Slowest relaxation of a stirred mixture of 3 species

N particles react by
2A ⇌ A + B, k = 1 forward, 2 back
2A ⇌ B + C, k = 1 forward, 4 back
2A ⇌ 2C, k = 1 forward, 4 back
A + B ⇌ A + C, k = 1 forward, 1 back
A + B ⇌ 2B, k = 1 forward, 2 back
A + B ⇌ B + C, k = 1 forward, 2 back
at rates k·nn′/N, or k·n(n − 1)/N for like reactants. Bound the master equation's least nonzero decay rate Δ, over all compositions, as N → ∞.

All bounds are rounded outwards (lower ones down, upper ones up). The percentage width comes from the printed bounds.

Write dp/dt = −Hp/N. Detailed balance holds at A:B:C = 2:1:1, so H is similar to a sum of positive terms hᵢⱼ, one for each pair of particles. Two particles: H = [[6,−2,0,0,−4,−8], [−2,5,−1,−4,−2,0], [0,−1,1,0,0,0], [0,−1,0,4,0,0], [−2,−1,0,0,6,0], [−2,0,0,0,0,8]] on AA,AB,AC,BB,BC,CC. So a pair term has norm at most 11.836.

Upper bounds. The fractions obey a′ = −5a² + 2b² + 10bc + 8c², b′ = 2a² − 2ab + ac − 2b² − 4bc, c′ = 3a² + 2ab − ac − 6bc − 8c². Near an equilibrium, linear observables are eigenfunctions up to an error of order 1/√N, so each nonzero eigenvalue x of the linearized dynamics is at least Δ. Its matrix is minus the Jacobian. For example, by composition A:B:C,
2:1:1 has [[20,−14,−26], [−7,12,2], [−13,2,24]]/4, x(2x² − 28x + 71) = 0, so Δ ≤ (14 − 3√6)/2 ≤ 3.32577.

Lower bounds. H² sums products of pair terms that coincide (≥ 0), share one particle (T) or are disjoint (R ≥ 0). If T + tR ≥ κH for n particles and some fixed t, averaging over the n-subsets of N particles gives T + tR(n − 3)/(N − 3) ≥ κH(N − 2)/(n − 2). For large N the left side is at most H², so Δ ≥ κ/(n − 2). For n = 3, κ is the least generalized eigenvalue away from the zero mode. On the class of connected states on which H acts:
AAA,AAB,AAC,ABB,ABC,ACC,BBB,BBC,BCC,CCC: H = [[18,−4,0,0,−4,−8,0,0,0,0], [−6,16,−2,−8,−2,0,0,−8,−8,0], [0,−2,8,0,−2,0,0,0,−8,−24], [0,−4,0,14,−1,0,−12,−4,0,0], [−6,−2,−2,−2,12,−2,0,−4,−4,0], [−6,0,0,0,−1,10,0,0,0,0], [0,0,0,−2,0,0,12,0,0,0], [0,−2,0,−2,−1,0,0,16,0,0], [0,−2,−2,0,−1,0,0,0,20,0], [0,0,−2,0,0,0,0,0,0,24]], T = [[228,−92,12,32,−60,−104,0,48,48,0], [−138,216,−16,−148,8,36,72,−128,−152,48], [18,−16,68,16,−12,0,0,16,−112,−432], [24,−74,8,170,−10,2,−204,−56,20,0], [−90,8,−12,−20,104,0,12,−56,−68,0], [−78,18,0,2,0,66,0,0,0,0], [0,6,0,−34,1,0,108,4,0,0], [18,−32,4,−28,−14,0,12,172,0,0], [18,−38,−28,10,−17,0,0,0,264,0], [0,4,−36,0,0,0,0,0,0,384]], κ = 1.670
So Δ ≥ 1.67.

Lower bounds on Δ as n grows. Knabe's version uses only the n-particle gap ε and the pair term's norm, and the other columns are κ/(n − 2):
n | largest matrix | gap ε of H ≥ | Knabe (ε − 11.836)/(n − 2) | t = 0 | t = 1 | t = 100 | seconds
3 | 10 | 5.018 | none | 1.67 | 1.67 | 1.67 | 0.02
4 | 15 | 9.62 | none | 2.39 | 2.95 | 3.313 | 0.02
5 | 21 | 12.98 | 0.381 | 2.80 | 3.07 | 3.3198 | 0.03
7 | 36 | 19.65 | 1.5628 | 3.00 | 3.17 | 3.3228 | 0.03
10 | 66 | 29.63 | 2.22 | 3.05 | 3.226 | 3.3241 | 0.04
15 | 136 | 46.27 | 2.64 | 3.09 | 3.263 | 3.32479 | 0.09
25 | 351 | 79.53 | 2.94 | 3.12 | 3.289 | 3.32520 | 0.7

So 3.32520 ≤ Δ ≤ 3.32577, a width of 0.017% of the upper bound. A worst state (uncertified) at n = 25, t = 100 has mean composition 48:27:25%, against 50:25:25% for the best equilibrium above.